Matching powers in a factorization for a sech-type well in three-dimensional hyperbolic space

(a) A particle in three-dimensional hyperbolic space of curvature −1 has H = −∇² + V with V = −(37/4) sech²r + 31 sech⁴r − 40 sech⁶r + 21 sech⁸r − 9 sech¹⁰r (ħ²/2m = 1), where r is the distance from a fixed point. E₀ is its lowest energy. Choose the factorization so as to cancel as much of V as possible. Does it give E₀ exactly?
(b) As in (a), with V = −(27/2) sech²r + 36 sech⁴r − 43 sech⁶r + 21 sech⁸r − 9 sech¹⁰r.
(c) As in (a), with V = −(47/2) sech²r + 46 sech⁴r − 49 sech⁶r + 21 sech⁸r − 9 sech¹⁰r.

Bounds are rounded outwards (lower ones down, upper ones up). Gaps and percentages come from the rounded numbers as printed.

(a) The ground state has no node, so work among radial states. Here ∇²ψ = ψ″ + 2ψ′ coth r, with weight sinh²r. Put y = sech²r ∈ (0, 1], so that y′ = −2y tanh r, tanh²r = 1 − y and V = −37y/4 + 31y² − 40y³ + 21y⁴ − 9y⁵.

For real W(r), integrating ‖ψ′ + Wψ‖² by parts gives H = A†A + U, with A = d/dr + W and U = V + div W − W², where div W = W′ + 2W coth r. As A†A ≥ 0, E₀ ≥ inf U, and a number lies under U if the difference can be written with no negative term. Take W = (k + by + ay²) tanh r, and cancel the coefficients in U of
  y⁵: a² − 9 = 0, take a = 3
  y⁴: −a² + 2ab + 21 = 6b + 12 = 0, so b = −2
  y³: −2ab + 2ak + b² + 5a − 40 = 6k − 9 = 0, so k = 3/2

With W = (3/2 − 2y + 3y²) tanh r,
  div W = 3 + 3y/2 − 12y² + 15y³ and W² = 9/4 − 33y/4 + 19y² − 25y³ + 21y⁴ − 9y⁵
  U = 3/4 + y/2
  U − 3/4 = y/2 ≥ 0
so E₀ ≥ 3/4 = 0.75, though not with equality, as U isn't constant.

It pays to cancel less. For W = (17/12 − 13y/6 + 19y²/6) tanh r,
  div W = 17/6 + 17y/12 − 77y²/6 + 95y³/6 and W² = 289/144 − 391y/48 + 713y²/36 − 493y³/18 + 95y⁴/4 − 361y⁵/36
  U = 119/144 + 5y/16 − 59y²/36 + 29y³/9 − 11y⁴/4 + 37y⁵/36
  U − 33/40 = y(y − 1/2)²[(37/36)(y − 31/37)² + 2779/5328] + y/576 + 5y²/144 + 1/720 ≥ 0
so E₀ ≥ 33/40 = 0.825.

Upper bound. The mean energy of any trial state is at least E₀. Take ψ = φ = (sech r)^(5/4), so that ψ′/φ = −(5/4) tanh r. Averaging over the normalized φ², ⟨yⁿ⁺¹⟩/⟨yⁿ⟩ = (4n + 1)/(4n + 7), so ⟨y⟩ = 1/7, ⟨y²⟩ = 5/77, ⟨y³⟩ = 3/77, ⟨y⁴⟩ = 39/1463 and ⟨y⁵⟩ = 663/33649. Then
  kinetic = ⟨25/16 − 25y/16⟩ = 25/16 − 25/112 = 75/56
  potential = ⟨−37y/4 + 31y² − 40y³ + 21y⁴ − 9y⁵⟩ = −37/28 + 155/77 − 120/77 + 117/209 − 5967/33649 = −65199/134596
and E₀ ≤ 75/56 − 65199/134596 < 0.8549.

So 0.8250 ≤ E₀ ≤ 0.8549, a gap of 19% of the binding energy (0.161 below the continuum at 1). Numerically (uncertified) E₀ ≈ 0.83903. On the same scale the lower bounds 0.7500 and 0.8250 miss it by 55% and 8.7%, and the upper by 9.9%.

(b) Put y = sech²r ∈ (0, 1], so that y′ = −2y tanh r, tanh²r = 1 − y and V = −27y/2 + 36y² − 43y³ + 21y⁴ − 9y⁵.

Take W = (k + by + ay²) tanh r, and cancel the coefficients in U of
  y⁵: a² − 9 = 0, take a = 3
  y⁴: −a² + 2ab + 21 = 6b + 12 = 0, so b = −2
  y³: −2ab + 2ak + b² + 5a − 43 = 6k − 12 = 0, so k = 2

With W = (2 − 2y + 3y²) tanh r,
  div W = 4 + 2y − 12y² + 15y³ and W² = 4 − 12y + 24y² − 28y³ + 21y⁴ − 9y⁵
  U = y/2
  U = y/2 ≥ 0
so E₀ ≥ 0, though not with equality, as U isn't constant.

It pays to cancel less. For W = (19/10 − 21y/10 + 31y²/10) tanh r,
  div W = 19/5 + 19y/10 − 25y²/2 + 31y³/2 and W² = 361/100 − 1159y/100 + 2417y²/100 − 2921y³/100 + 2263y⁴/100 − 961y⁵/100
  U = 19/100 − y/100 − 67y²/100 + 171y³/100 − 163y⁴/100 + 61y⁵/100
  U − 11/80 = (y − 1/2)²[(61/100)y(y − 51/61)² + 49/400 + 2711y/24400] + (7/320)(1 − y) ≥ 0
so E₀ ≥ 11/80 > 0.137.

Upper bound. Take ψ = φ = (sech r)^(7/4), so that ψ′/φ = −(7/4) tanh r. Averaging over the normalized φ², ⟨yⁿ⁺¹⟩/⟨yⁿ⟩ = (4n + 3)/(4n + 9), so ⟨y⟩ = 1/3, ⟨y²⟩ = 7/39, ⟨y³⟩ = 77/663, ⟨y⁴⟩ = 55/663 and ⟨y⁵⟩ = 209/3315. Then
  kinetic = ⟨49/16 − 49y/16⟩ = 49/16 − 49/48 = 49/24
  potential = ⟨−27y/2 + 36y² − 43y³ + 21y⁴ − 9y⁵⟩ = −9/2 + 84/13 − 3311/663 + 385/221 − 627/1105 = −12317/6630
and E₀ ≤ 49/24 − 12317/6630 = 4877/26520 < 0.184.

So 0.137 ≤ E₀ ≤ 0.184, a gap of 5.7% of the binding energy (0.831 below the continuum at 1). Numerically (uncertified) E₀ ≈ 0.1691. On the same scale the lower bounds 0.000 and 0.137 miss it by 20% and 3.9%, and the upper by 1.8%.

(c) Put y = sech²r ∈ (0, 1], so that y′ = −2y tanh r, tanh²r = 1 − y and V = −47y/2 + 46y² − 49y³ + 21y⁴ − 9y⁵.

Take W = (k + by + ay²) tanh r, and cancel the coefficients in U of
  y⁵: a² − 9 = 0, take a = 3
  y⁴: −a² + 2ab + 21 = 6b + 12 = 0, so b = −2
  y³: −2ab + 2ak + b² + 5a − 49 = 6k − 18 = 0, so k = 3

With W = (3 − 2y + 3y²) tanh r,
  div W = 6 + 3y − 12y² + 15y³ and W² = 9 − 21y + 34y² − 34y³ + 21y⁴ − 9y⁵
  U = y/2 − 3
  U + 3 = y/2 ≥ 0
so E₀ ≥ −3, though not with equality, as U isn't constant.

It pays to cancel less. For W = (73/25 − 2y + 3y²) tanh r,
  div W = 146/25 + 73y/25 − 12y² + 15y³ and W² = 5329/625 − 12629y/625 + 166y²/5 − 838y³/25 + 21y⁴ − 9y⁵
  U = −1679/625 − 467y/1250 + 4y²/5 − 12y³/25
  U + 137/50 = 67/1250 − 467y/1250 + 4y²/5 − 12y³/25 = (1 − y)[(12/25)(y − 1/3)² + 1/3750] ≥ 0
so E₀ ≥ −137/50 = −2.74.

Upper bound. Take ψ = φ = (sech r)^(11/4), so that ψ′/φ = −(11/4) tanh r. Averaging over the normalized φ², ⟨yⁿ⁺¹⟩/⟨yⁿ⟩ = (4n + 7)/(4n + 13), so ⟨y⟩ = 7/13, ⟨y²⟩ = 77/221, ⟨y³⟩ = 55/221, ⟨y⁴⟩ = 209/1105 and ⟨y⁵⟩ = 4807/32045. Then
  kinetic = ⟨121/16 − 121y/16⟩ = 121/16 − 847/208 = 363/104
  potential = ⟨−47y/2 + 46y² − 49y³ + 21y⁴ − 9y⁵⟩ = −329/26 + 3542/221 − 2695/221 + 4389/1105 − 43263/32045 = −30563/4930
and E₀ ≤ 363/104 − 30563/4930 < −2.709.

So −2.740 ≤ E₀ ≤ −2.709, a gap of 0.83% of the binding energy (3.73 below the continuum at 1). Numerically (uncertified) E₀ ≈ −2.7283. On the same scale the lower bounds −3.000 and −2.740 miss it by 7.3% and 0.31%, and the upper by 0.52%.